The spinless Salpeter equation for two massless quarks in the Cornell potential

In the continuum in three dimensions (ħ = c = 1, r in GeV⁻¹), H = 2|p| + V(r), with V = −0.6/r + 0.2r. Bound the lowest level E for ℓ = 0, 1 and 3. Gaps are relative to the kinetic energy.

Bounds are rounded outwards (lower ones down, upper ones up). Gaps and other percentages come from the printed numbers.

Two local substitutes for the root give lower bounds. One is Herbst's inequality, which in the sector ℓ is |p| ≥ C/r with C = 2Γ(ℓ/2 + 1)²/Γ(ℓ/2 + ½)². The other uses that the square root is operator monotone: for any φ(r), p² ≥ M = φ′ + (2ℓ + 2)φ/r − φ², so H ≥ V + 2√M if M ≥ 0. From above, the root lies below each tangent (p² + μ²)/(2μ), which gives a Schrödinger operator, and Ritz's method can take it exactly in momentum space. All bounds are proved in interval arithmetic. Brackets show the gap to the best bound on the other side.

For ℓ = 0, where the kinetic energy is about 0.888 (uncertified):
- With C = 2/π, V + 2C/r ≥ 0.7338, with its minimum at r ≈ 1.8, so E ≥ 0.733 (47%).
- φ = 0.5/r gives M = 0.25/r² and E ≥ 0.565 (65%), tightest at r ≈ 1.4.
- φ = 0.16/r + 0.83r/(4 + r²) gives M = 0.1344/r² + 2.2244/(4 + r²) − 2.3489r²/(4 + r²)² and E ≥ 0.887 (29%), tightest at r ≈ 2.7.
- The best φ solves a Klein–Gordon problem: a validated node count shows p² ≥ max(0.971 − V, 0)²/4, so E ≥ 0.971 (20%).
- The tangent μ = 0.44 adds 0.44 to the level of p²/0.44 + V, at most 0.8127, so E ≤ 1.253 (32%).
- The radial function e^(−0.52r) has ⟨V⟩ = 861/3250 ≈ 0.2649 and ⟨p²⟩ = 0.2704, so Jensen's inequality would put its kinetic term below 1.0400. Its momentum density, ∝ p²/(p² + 0.2704)⁴, gives about 0.8828, so E ≤ 1.148 (20%).
- Polynomials of 4, 6 and 8 terms times e^(−r) give E ≤ 1.14881, 1.14652 and 1.14616 (1.5 s).
So 0.971 ≤ E ≤ 1.14616, a gap of 20%. The last Ritz step gained 0.21% of that.

For ℓ = 1, where the kinetic energy is about 1.03 (uncertified):
- With C = π/2, V + 2C/r ≥ 1.425, with its minimum at r ≈ 3.6, so E ≥ 1.42 (30%).
- φ = 1.5/r gives M = 2.25/r² and E ≥ 1.38 (34%), tightest at r ≈ 3.5.
- φ = 0.5/r + 0.15r e^(−0.2r) gives M = 1.25/r² + 0.6e^(−0.2r) − 0.03r e^(−0.2r) − 0.0225r²e^(−0.4r) and E ≥ 1.58 (15%), tightest at r ≈ 3.6.
- φ = 1/r + 0.126r e^(−0.2r) − 0.92r e^(−r) gives M = 2/r² + 0.378e^(−0.2r) − 0.0252r e^(−0.2r) − 0.015876r²e^(−0.4r) − 2.76e^(−r) + 0.92r e^(−r) + 0.23184r²e^(−1.2r) − 0.8464r²e^(−2r) and E ≥ 1.63 (9.9%), tightest at r ≈ 2.1 and 4.2.
- The best φ gives E ≥ 1.685 (4.6%).
- The tangent μ = 0.52 adds 0.52 to the level of p²/0.52 + V, at most 1.2807, so E ≤ 1.801 (11%).
- The radial function r e^(−0.58r) has ⟨V⟩ = 9977/14500 ≈ 0.6881 and ⟨p²⟩ = 0.3364, so Jensen's inequality would put its kinetic term below 1.1600. Its momentum density, ∝ p⁴/(p² + 0.3364)⁶, gives about 1.0503, so E ≤ 1.739 (5.2%).
- Polynomials of 4, 6 and 8 terms times r e^(−0.8r) give E ≤ 1.73227, 1.73207 and 1.73206 (1.5 s).
So 1.685 ≤ E ≤ 1.73206, a gap of 4.6%. The last Ritz step gained under 0.1% of that.

For ℓ = 3, where the kinetic energy is about 1.35 (uncertified):
- With C = 9π/8, V + 2C/r ≥ 2.274, with its minimum at r ≈ 5.7, so E ≥ 2.27 (17%).
- φ = 4/r gives M = 12/r² and E ≥ 2.25 (18%), tightest at r ≈ 5.6.
- φ = 5.5/r − 6.2e^(−0.5r) gives M = 8.25/r² + 18.6e^(−0.5r)/r + 3.1e^(−0.5r) − 38.44e^(−r) and E ≥ 2.421 (5.6%), tightest at r ≈ 6.7.
- φ = 6.7/r − 12e^(−0.5r) + 7r e^(−r) gives M = 2.01/r² + 64.8e^(−0.5r)/r + 6e^(−0.5r) − 174.8e^(−r) − 7r e^(−r) + 168r e^(−1.5r) − 49r²e^(−2r) and E ≥ 2.458 (2.8%), tightest at r ≈ 4.0 and 7.4.
- The best φ gives E ≥ 2.482 (1.0%).
- The tangent μ = 0.68 adds 0.68 to the level of p²/0.68 + V, at most 1.8647, so E ≤ 2.545 (4.7%).
- The radial function r³ e^(−0.72r) has ⟨V⟩ ≈ 1.1420 and ⟨p²⟩ = 0.5184, so Jensen's inequality would put its kinetic term below 1.4400. Its momentum density, ∝ p⁸/(p² + 0.5184)¹⁰, gives about 1.3623, so E ≤ 2.505 (1.7%).
- Polynomials of 4, 6 and 8 terms times r³ e^(−r) give E ≤ 2.49601, 2.49594 and 2.49594 (1.4 s).
So 2.482 ≤ E ≤ 2.49594, a gap of 1.0%. The last Ritz step gained under 0.1% of that.

The step from ℓ = 0 to ℓ = 1 is therefore between 0.53 and 0.77 GeV.